Certified bond orders and spin densities of an acyclic C₁₂H₁₄ non-Kekulé diradical in the Hubbard model

The molecule is C₁₂H₁₄, with the SMILES [CH2]C=CC=CC([CH2])=CC=CC=C. Its 12 carbons, numbered in that order, have one π orbital each, and the 11 bonds are 1–2–…–7, 8–9–10–11–12 and 6–8. The Hamiltonian is H = −t Σ hᵢⱼ + U Σ nᵢ↑nᵢ↓, where hᵢⱼ = Σσ (c†ᵢσ cⱼσ + h.c.) hops along a bond. Here t = 1 and U = 1, so energies are in units of t.

Consider the lowest state of this finite lattice model with 12 π electrons and total spin S = Sᶻ = 1, or the equal mixture if there are several. We bound its expectation values of 12 local operators X, such as h₁₂, Sᶻ₇, n₇↑n₇↓ and S₁·S₂. A bond's order is ⟨hᵢⱼ⟩/2.

Bounds are rounded outwards (lower ones down, upper ones up). Ratios and percentages come from the printed numbers.

The Hückel levels are ±2.042, ±1.732, ±1.520, ±1, ±0.720 and 0 (twice), so 12 free electrons leave an open shell, with two in the two orbitals at 0. A Lanczos vector of spin 1 over 627,264 determinants shows that the lowest triplet has ⟨H⟩ ≤ −11.4113, against −11.2104 for the best determinant found, a correlation energy of 0.2009. So that triplet's ⟨X⟩ lies between the least and greatest values over all moments that obey its ceiling on ⟨H⟩, make ⟨A†B⟩ a positive semidefinite matrix, and have ⟨A†Z⟩ = 0 for Z = Σnᵢ − 12 and the total Sᶻ − 1 and S⁺. They are also invariant under particle–hole conjugation and the symmetry (1↔12, 2↔11, 3↔10, 4↔9, 5↔8). A and B run over 1, cᵢσ, nᵢ, nᵢ↑nᵢ↓, cᵢ↑cᵢ↓ and the spins Sᵢ and the families below, together with adjoints, spin-rotated images and i ↔ j.

level | added | moments | ⟨H⟩ ≥ | room under the ceiling | room/correlation energy | seconds for all X
1 | nᵢ↓cᵢ↑ on the 12 atoms | 400 | −11.5645 | 0.1532 | 76% | 4.8
2 | Sᶻᵢcⱼ↑ + S⁻ᵢcⱼ↓ on the 11 bonds | 741 | −11.4815 | 0.0702 | 35% | 19
3 | Sᶻᵢcₖ↑ + S⁻ᵢcₖ↓ on the 11 pairs i, k two bonds apart; nᵢcⱼ↑ on the 11 bonds | 1979 | −11.4466 | 0.0353 | 18% | 270
4 | stationarity conditions, ⟨[H, A†B]⟩ = 0, true of any eigenstate, for A and B of the form cᵢ↑ or nᵢ↓cᵢ↑ | 2071 | −11.4464 | 0.0351 | 17% | 350

Each end of each interval on ⟨X⟩ has its own verified certificate.

X | free electrons | level 1 | level 2 | level 3 | level 4 | symmetry-averaged trial state
h₁₂ | 1.620 | [1.18, 1.82] | [1.32, 1.76] | [1.411, 1.715] | [1.500, 1.644] | 1.591
h₂₃ | 1.103 | [0.72, 1.44] | [0.84, 1.34] | [0.908, 1.262] | [1.015, 1.148] | 1.078
h₃₄ | 1.277 | [0.86, 1.56] | [1.00, 1.48] | [1.084, 1.424] | [1.182, 1.330] | 1.268
h₄₅ | 1.356 | [0.93, 1.61] | [1.06, 1.53] | [1.143, 1.475] | [1.241, 1.387] | 1.322
h₅₆ | 0.960 | [0.64, 1.23] | [0.75, 1.16] | [0.819, 1.106] | [0.905, 1.024] | 0.963
h₁₂ − h₅₆ | 0.660 | [0.15, 1.00] | [0.30, 0.88] | [0.403, 0.804] | [0.520, 0.689] | 0.628
Sᶻ₄ | 0.000 | [−0.16, 0.14] | [−0.12, 0.09] | [−0.099, 0.043] | [−0.052, −0.002] | −0.034
Sᶻ₇ | 0.200 | [−0.06, 0.44] | [0.04, 0.39] | [0.108, 0.347] | [0.162, 0.298] | 0.240
n₆↑n₆↓ | 0.250 | [0.125, 0.319] | [0.165, 0.276] | [0.181, 0.258] | [0.182, 0.257] | 0.222
n₇↑n₇↓ | 0.210 | [0.03, 0.30] | [0.074, 0.238] | [0.097, 0.210] | [0.114, 0.193] | 0.158
S₁·S₂ | −0.246 | [−0.53, 0.53] | [−0.405, −0.214] | [−0.377, −0.246] | [−0.354, −0.262] | −0.314
S₅·S₆ | −0.086 | [−0.53, 0.52] | [−0.213, −0.038] | [−0.173, −0.062] | [−0.164, −0.070] | −0.111

Level 1 proves that bond 1–2 has a higher order than 5–6. Level 4 proves that the interaction lowers ⟨n₇↑n₇↓⟩, that the interaction lowers ⟨S₁·S₂⟩ and that the spin density on atom 4 is negative. Subtracting level 4's intervals of h₁₂ and h₅₆ would give [0.476, 0.739], 1.56 times as wide as bounding the difference itself. Stationarity narrows the intervals by 3% for n₆↑n₆↓ up to 65% for Sᶻ₄.

A worse trial state raises the ceiling. At level 3 the interval for h₅₆ then grows like this:

ceiling raised by | room | interval | width/√room
0 | 0.0353 | [0.819, 1.106] | 1.5
0.04 | 0.0753 | [0.744, 1.161] | 1.5
0.1 | 0.1353 | [0.659, 1.215] | 1.5
0.5 | 0.5353 | [0.308, 1.365] | 1.4

From the first row to the third, the width goes as the room to the power 0.49, near the ½ expected if the least energy at fixed ⟨X⟩ is quadratic in ⟨X⟩.